Casimir inequalities for the spin-(1, ½, ½) Heisenberg distorted diamond chain

Each cell n ∈ ℤ has spins aₙ, bₙ and cₙ of lengths 1, ½ and ½ (ħ = 1), and

H = Σₙ [4 (aₙ·bₙ + cₙ·aₙ₊₁) + 6 bₙ·cₙ + 3 (aₙ·cₙ + bₙ·aₙ₊₁)].

Bound the ground-state energy per cell, e, in exact rationals by adding angular momenta.

Bounds and percentage ranges are rounded outwards (lower ends down, upper ends up). The gap and percentages come from the printed bounds.

Averaged over n, let x = ⟨aₙ·bₙ + cₙ·aₙ₊₁⟩/2, y = ⟨bₙ·cₙ⟩ and z = ⟨aₙ·cₙ + bₙ·aₙ₊₁⟩/2, so that e = 8x + 6y + 6z. A block here is two groups of spins, with one coupling inside each and one between them. The pairs in a group of total length A add up to [A(A + 1) − Σs(s + 1)]/2, and groups of lengths A ≥ B have a scalar product in [−B(A + 1), AB]. A block's lowest level, averaged over its images under the lattice's symmetries, is a linear inequality on the means, and a linear program combines these.

Single bonds give x ≥ −1, y ≥ −3/4 and z ≥ −1, so e ≥ −8 − 9/2 − 6 = −37/2 = −18.5.

Blocks of three spins:
- With b₁ + c₁ of length 0 or 1, a₁·(b₁ + c₁) + 2 b₁·c₁ is at least 0 − 3/2 = −3/2 or −2 + 1/2 = −3/2, so x + 2y + z ≥ −3/2 (the last optimum had −7/2).
- With a₁ + c₁ of length ½ or 3/2, 3 b₁·(a₁ + c₁) + a₁·c₁ is at least −9/4 − 1 = −13/4 or −15/4 + 1/2 = −13/4, so 3x + 3y + z ≥ −13/4 (was −25/4).
- b₁·(a₁ + a₂) ≥ −½×(2 + 1), so x + z ≥ −3/2 (was −2).
Then e = (3/2)(x + 2y + z) + (3x + 3y + z) + (7/2)(x + z) ≥ −9/4 − 13/4 − 21/4 = −43/4 = −10.75. An optimal point is x = −7/8, y = 0, z = −5/8.

Blocks of four spins:
- With b₁ + c₁ of length 0 or 1, (a₁ + a₂)·(b₁ + c₁) + 3 b₁·c₁ is at least 0 − 9/4 = −9/4 or −3 + 3/4 = −9/4, so 2x + 3y + 2z ≥ −9/4 (was −3).
Then e = 2x + 2(2x + 3y + 2z) + 2(x + z) ≥ −2 − 9/2 − 3 = −19/2 = −9.5. An optimal point is x = −1, y = 1/4, z = −1/2. Such blocks of five or six gain nothing in x, y and z alone.

All two-group blocks of up to six among seven consecutive spins (ordered a₁, b₁, c₁, a₂, …), with 12 unknowns, stay at −19/2.

From above, take products of blocks in which two groups at full length are coupled to their least total spin. The projection theorem gives the moments, and a bond between blocks has their product. Periods of 1, 2 and 3 cells were searched.
- Single spins, repeated every cell: point a₁ up and b₁, c₁ down. Then x = −1/2, y = 1/4 and z = −1/2, so e ≤ −11/2 = −5.5.
- Pairs, repeated every two cells: couple a₁ with b₁ to total spin ½, pointing up, so that ⟨a₁·b₁⟩ = −1, ⟨aᶻ₁⟩ = 2/3 and ⟨bᶻ₁⟩ = −1/6; likewise a₂ with c₁, pointing up; couple b₂ with c₂ to a singlet, so that ⟨b₂·c₂⟩ = −3/4. Then x = (−2×1 + 2×0)/4 = −1/2, y = (1/36 − 3/4)/2 = −13/36 and z = (−2×1/9 + 2×0)/4 = −1/18, so e ≤ −13/2 = −6.5.
- Up to five spins, repeated every cell: couple c₁ + b₂ (spin 1) with a₂ to a singlet, so that, for example, ⟨c₁·a₂⟩ = −1. Then x = −1, y = 0 and z = 0, so e ≤ −8.

Numerically, weighted clusters of 10 spins certify e ≥ −8.625 (0.6 s for the best cluster tried), and a matrix-product state of bond dimension 32 certifies e ≤ −8.560 (1 s). The gap between the rational bounds −19/2 and −8 is 1.50, about 18% of |e| ≈ 8.560. By the numerical bounds, the rational lower bound's own error is 58 to 63% of that gap.

The matrix-product state has x = −0.8973, y = 0.1860 and z = −0.4164 (uncertified). Its excess over −19/2 is the sum of each inequality's slack times its multiplier:

inequality | slack | multiplier | product
x ≥ −1 | 0.1027 | 2 | 0.2054
2x + 3y + 2z ≥ −9/4 | 0.1806 | 2 | 0.3612
x + z ≥ −3/2 | 0.1863 | 2 | 0.3726

These products, from the rounded means, add up to 0.9392.

With coupling J on the z bonds, e = 8x + 6y + 2Jz. Other blocks then matter too:
- a₁·c₁ ≤ ½×1, so z ≤ 1/2.

J | optimal x, y, z | e ≥
0 to 1 | −1, −1/4, 1/2 | −19/2 + J
1 to 2 | −1, −1/12, 0 | −17/2
2 to 4 | −1, 1/4, −1/2 | −13/2 − J
4 to 24 | −1/2, 1/4, −1 | −5/2 − 2J